Cutting an acyclic C₁₃H₁₅ cation into fragments: lower bounds in the Hubbard model

The neutral parent is C₁₃H₁₅, with the SMILES [CH2]C(=C)C(=C)C(=C)C(C=C)=CC=C. Its 13 carbons, numbered in that order, have one π orbital each, and the 12 bonds are 1–2–3, 4–5, 6–7, 8–9–10, 11–12–13, 2–4, 4–6, 6–8 and 8–11. The Hamiltonian is H = −t Σ hᵢⱼ + U Σ nᵢ↑nᵢ↓, where hᵢⱼ = Σσ (c†ᵢσ cⱼσ + h.c.) hops along a bond. Here t = 1 and U = 6, so energies are in units of t.

We bound E₀, the lowest energy of this finite lattice model with 12 π electrons, using interacting pieces of at most six atoms.

Bounds are rounded outwards (lower ones down, upper ones up, after a tiny safety margin that can shift even round values). Gaps and percentages come from the printed numbers.

From above, the best determinant found, which breaks spin symmetry with |n↑ − n↓| up to 0.94, gives −4.828 and a matrix-product state of bond dimension 200 gives E₀ ≤ −6.422, with a hopping energy of −9.85. For a lower bound, put xᵢ = nᵢ − 1 and qᵢ = xᵢ²/2. Since Σxᵢ = −1, the on-site terms equal 6Σqᵢ − 3, and any multiple μ(Σxᵢ + 1) can be subtracted. If H is cut into pieces, E₀ is at least the sum of their lowest eigenvalues, each taken over all electron numbers N and spins S (Anderson's bound).

Start with the bonds. Each term is shared equally among those of the 12 pieces that contain it. Here μ = −3. Like pieces share a row.

piece | how many | N, S | energy ≥
−h₁₂ + 6q₁ + 2q₂ + 3x₁ + x₂ | 4 | 1, 1/2 | −1.001
−h₂₄ + 2(q₂ + q₄) + x₂ + x₄ | 3 | 2, 0 | −1.237
−h₈₉ + 2q₈ + 3q₉ + x₈ + (3/2)x₉ | 2 | 2, 0 | −1.125
−h₉,₁₀ + 3q₉ + 6q₁₀ + (3/2)x₉ + 3x₁₀ | 2 | 1, 1/2 | −1.001
−h₁₁,₁₂ + 3(q₁₁ + q₁₂) + (3/2)(x₁₁ + x₁₂) | 1 | 1, 1/2 or 2, 0 | −1.001

So E₀ ≥ −4×1.001 − 3×1.237 − 2×1.125 − 2×1.001 − 1.001 = −12.968. The pieces' ground states disagree: ⟨q₉⟩ is 0.122 in {8, 9} but 0.250 in {9, 10} (the symmetry-averaged trial state has 0.090). Moving a little of a term to the piece where it contributes the higher energy raises the sum.

The next table tunes the shares, then adds a free-electron piece that spans the whole graph (its minimum is −Σ|one-electron levels|), and then lets overlapping pieces trade terms Sᵢ·Sⱼ, xᵢxⱼ and longer hops that cancel in the sum. Each entry has its own tuned μ. A piece that lies inside a larger one is dropped.

pieces | how many | atoms in each | equal | tuned | free piece | trades | gap/hopping energy | seconds
bonds | 12 | 2 | −12.581 | −12.449 | −10.740 | −10.740 | 44% | 2.3
stars (an atom and its neighbours) | 7 | 3–4 | −7.983 | −7.301 | −7.301 | −7.291 | 8.8% | 3.7
connected triples | 15 | 3 | −9.103 | −8.380 | −8.375 | −8.312 | 19% | 6.4
connected sets of four | 21 | 4 | −9.122 | −7.172 | −7.172 | −7.120 | 7.1% | 27
bonds with all their neighbours | 6 | 4–6 | −7.870 | −6.849 | −6.849 | −6.749 | 3.3% | 33

For the bonds with all their neighbours, the three steps remove 71%, 0% and 7% of the equal shares' gap.

Here is a whole certificate on the bonds with all their neighbours, with the shares from the column “tuned” rounded. Here μ = −1.85, which leaves a constant of −1.15. One piece is left with no terms. A piece's slack is its mean in the trial state less its bound.

piece | copies | N, S | energy ≥ | slack
−(h₁₂ + h₂₃) − 0.85h₂₄ − 0.65h₄₅ − 0.25h₄₆ + 6(q₁ + q₃) + 5.8q₂ + 3.7q₄ + 4q₅ + 0.45q₆ + 1.85(x₁ + x₃) + 1.8x₂ + 1.15x₄ + 1.25x₅ + 0.1x₆ | 1 | 6, 0 | −1.606 | 0.068
−0.15h₂₄ − 0.35(h₄₅ + h₆₈) − 0.55h₄₆ − 0.6h₆₇ + 0.2q₂ + 2(q₄ + q₅) + 2.9q₆ + 3.5q₇ + 0.55q₈ + 0.05x₂ + 0.6(x₄ + x₅) + 0.95x₆ + 1.05x₇ + 0.15x₈ | 1 | 5, 1/2 | −0.996 | 0.094
−0.2(h₄₆ + h₈,₁₁) − 0.4h₆₇ − 0.35h₆₈ − 0.15h₈₉ + 0.3(q₄ + q₉) + 2.1q₆ + 2.5q₇ + 1.4q₈ + 0.5q₁₁ + 0.1x₄ + 0.7x₆ + 0.8x₇ + 0.4x₈ + 0.05x₉ + 0.15x₁₁ | 1 | 5, 1/2 | −0.656 | 0.098
−0.3h₆₈ − 0.85h₈₉ − 0.4h₈,₁₁ − h₉,₁₀ + 0.55q₆ + 3.1q₈ + 5.7q₉ + 6q₁₀ + 1.25q₁₁ + 0.1x₆ + 0.9x₈ + 1.8x₉ + 1.85x₁₀ + 0.35x₁₁ | 1 | 5, 1/2 | −1.267 | 0.111
−0.4h₈,₁₁ − (h₁₁,₁₂ + h₁₂,₁₃) + 0.95q₈ + 4.25q₁₁ + 6(q₁₂ + q₁₃) + 0.4x₈ + 1.35x₁₁ + 1.85(x₁₂ + x₁₃) | 1 | 3, 1/2 | −1.204 | 0.084

So E₀ ≥ −1.15 − 1.606 − 0.996 − 0.656 − 1.267 − 1.204 = −6.879. The slacks add up to 0.455, which is this certificate's gap up to rounding, and 24% of that lies in the piece on {6, 8, 9, 10, 11}. The best entry in the table of all the cuts gives −6.749 ≤ E₀ ≤ −6.422.